Width of the first band of the optical superlattice 5 cos 2x − 8 cos 8x

An atom on the infinite line has H = −d²/dx² + V with V = 5 cos 2x − 8 cos 8x, of period π, in recoil units. Bound the width of band 1, counting the lowest as 1.

Bounds are rounded outwards (lower ones down, upper ones up). Percentages, and bounds on the width for this V, come from the printed numbers.

V is even, so by Floquet theory gap n lies between the levels aₙ and bₙ that grow out of cos nx and sin nx. Band 1 runs from a₀ to min(a₁, b₁), and bounding all three as below shows that these are a₀ and b₁. Adding the amplitudes gives V ≥ v = −13.

a₀ is the lowest level among 1, cos 2x, cos 4x, …, where
V × 1 = 5 cos 2x − 8 cos 8x
V cos 2x = 2.5 + 2.5 cos 4x − 4 cos 6x − 4 cos 10x
V cos 4x = 2.5 cos 2x − 4 cos 4x + 2.5 cos 6x − 4 cos 12x
V cos 6x = −4 cos 2x + 2.5 cos 4x + 2.5 cos 8x − 4 cos 14x
V cos 8x = −4 + 2.5 cos 6x + 2.5 cos 10x − 4 cos 16x
Twice the mean of f(H − E)g, for f and g up to cos 8x, is the matrix

  [−2E, 5, 0, 0, −8]
  [5, 4 − E, 2.5, −4, 0]
  [0, 2.5, 12 − E, 2.5, 0]
  [0, −4, 2.5, 36 − E, 2.5]
  [−8, 0, 0, 2.5, 64 − E]

At E = −2.686 its pivots in Gaussian elimination (exact in sign) are 5.37, 2.03, 11.6, 26.1 and −0.0452. As one is negative, min–max gives a₀ < −2.686. On the omitted waves H − E ≥ q² + v − E, where q ≥ 10 is the wave number. So the Schur complement is at least the matrix minus Σ uuᵀ/(q² + v − E), with u each wave's column of couplings. For the lower bound take E = −2.747:

omitted | u | denominator
cos 10x | (0, −4, 0, 0, 2.5) | 100 − 13 + 2.747 = 89.747
cos 12x | (0, 0, −4, 0, 0) | 144 − 13 + 2.747 = 133.747
cos 14x | (0, 0, 0, −4, 0) | 196 − 13 + 2.747 = 185.747
cos 16x | (0, 0, 0, 0, −4) | 256 − 13 + 2.747 = 245.747

The entries that change are
(2, 2): 6.747 − 16/89.747 ≈ 6.56872
(2, 5): 0 + 10/89.747 ≈ 0.11142
(3, 3): 14.747 − 16/133.747 ≈ 14.62737
(4, 4): 38.747 − 16/185.747 ≈ 38.66086
(5, 5): 66.747 − 6.25/89.747 − 16/245.747 ≈ 66.61225

The pivots become 5.49, 2.02, 11.5, 25.9 and 0.0808. As none is negative, a₀ ≥ −2.747.

b₁ is the lowest level among sin x, sin 3x, sin 5x, …, where
V sin x = −2.5 sin x + 2.5 sin 3x + 4 sin 7x − 4 sin 9x
V sin 3x = 2.5 sin x + 6.5 sin 5x − 4 sin 11x
V sin 5x = 6.5 sin 3x + 2.5 sin 7x − 4 sin 13x
V sin 7x = 4 sin x + 2.5 sin 5x + 2.5 sin 9x − 4 sin 15x
V sin 9x = −4 sin x + 2.5 sin 7x + 2.5 sin 11x − 4 sin 17x
Up to sin 9x the matrix is

  [−1.5 − E, 2.5, 0, 4, −4]
  [2.5, 9 − E, 6.5, 0, 0]
  [0, 6.5, 25 − E, 2.5, 0]
  [4, 0, 2.5, 49 − E, 2.5]
  [−4, 0, 0, 2.5, 81 − E]

At E = −2.662 its pivots are 1.16, 6.28, 20.9, 19.9 and −0.0975. As one is negative, b₁ < −2.662. For the lower bound take E = −2.675:

omitted | u | denominator
sin 11x | (0, −4, 0, 0, 2.5) | 121 − 13 + 2.675 = 110.675
sin 13x | (0, 0, −4, 0, 0) | 169 − 13 + 2.675 = 158.675
sin 15x | (0, 0, 0, −4, 0) | 225 − 13 + 2.675 = 214.675
sin 17x | (0, 0, 0, 0, −4) | 289 − 13 + 2.675 = 278.675

The entries that change are
(2, 2): 11.675 − 16/110.675 ≈ 11.53043
(2, 5): 0 + 10/110.675 ≈ 0.09035
(3, 3): 27.675 − 16/158.675 ≈ 27.57416
(4, 4): 51.675 − 16/214.675 ≈ 51.60047
(5, 5): 83.675 − 6.25/110.675 − 16/278.675 ≈ 83.56111

The pivots become 1.18, 6.21, 20.8, 20.1 and 0.354. As none is negative, b₁ ≥ −2.675.

So 0.011 ≤ b₁ − a₀ ≤ 0.085. With other numbers of waves in each sector:

waves | a₀ | b₁ | uncertainty/width | time
1 | [−11, 1] | [−5.8, −1.4] | 2.5×10⁴% | 3 ms
2 | [−3.01, −2.06] | [−2.85, −2.06] | 2625% | 3 ms
3 | [−2.87, −2.17] | [−2.79, −2.15] | 2022% | 3 ms
4 | [−2.83, −2.32] | [−2.71, −2.46] | 1147% | 3 ms
5 | [−2.747, −2.686] | [−2.675, −2.662] | 112% | 3 ms
6 | [−2.7395, −2.7371] | [−2.6731, −2.6719] | 5.4% | 3 ms
7 | [−2.73935, −2.73855] | [−2.67306, −2.67242] | 2.2% | 3 ms
8 | [−2.73933, −2.73892] | [−2.67303, −2.67288] | 0.84% | 3 ms
9 | [−2.739306, −2.739277] | [−2.6730221, −2.6730178] | 0.050% | 3 ms
10 | [−2.73930479, −2.73930421] | [−2.67302190, −2.67302170] | 0.0012% | 3 ms
11 | [−2.73930478, −2.73930466] | [−2.67302189, −2.67302181] | 0.00030% | 3 ms

The width therefore lies in [0.06628277, 0.06628297], about 6.6% of the free value 1 − 0. Against b₁ ≈ −2.673022, the upper bound from five waves, −2.662228, is 0.010794 too high and the lower one, −2.674155, is 0.001133 too low. Using the smallest denominator throughout would leave it 0.001977 too low. Aronszajn's projection of V − v on the same waves leaves it 0.000749 too low.

A band's Wannier function is centred on x = 0 if its two edges have the same parity, and on π/2 otherwise (Kohn, Zak). Certified with up to 24 waves, and rounded outwards:

band | bottom | top | centre
1 | a₀ ≥ −2.740 | b₁ ≤ −2.673 | π/2
2 | a₁ ≥ 2.033 | b₂ ≤ 3.057 | π/2
3 | a₂ ≥ 4.654 | b₃ ≤ 7.178 | π/2

Changing one amplitude:

amplitude of cos 8x | width of band 1
8 | [0.0727, 0.0728]
0 | [0.0767, 0.0768]
−4 | [0.0731, 0.0732]
−8 | [0.0662, 0.0663]
−16 | [0.0467, 0.0468]
−24 | [0.0274, 0.0275]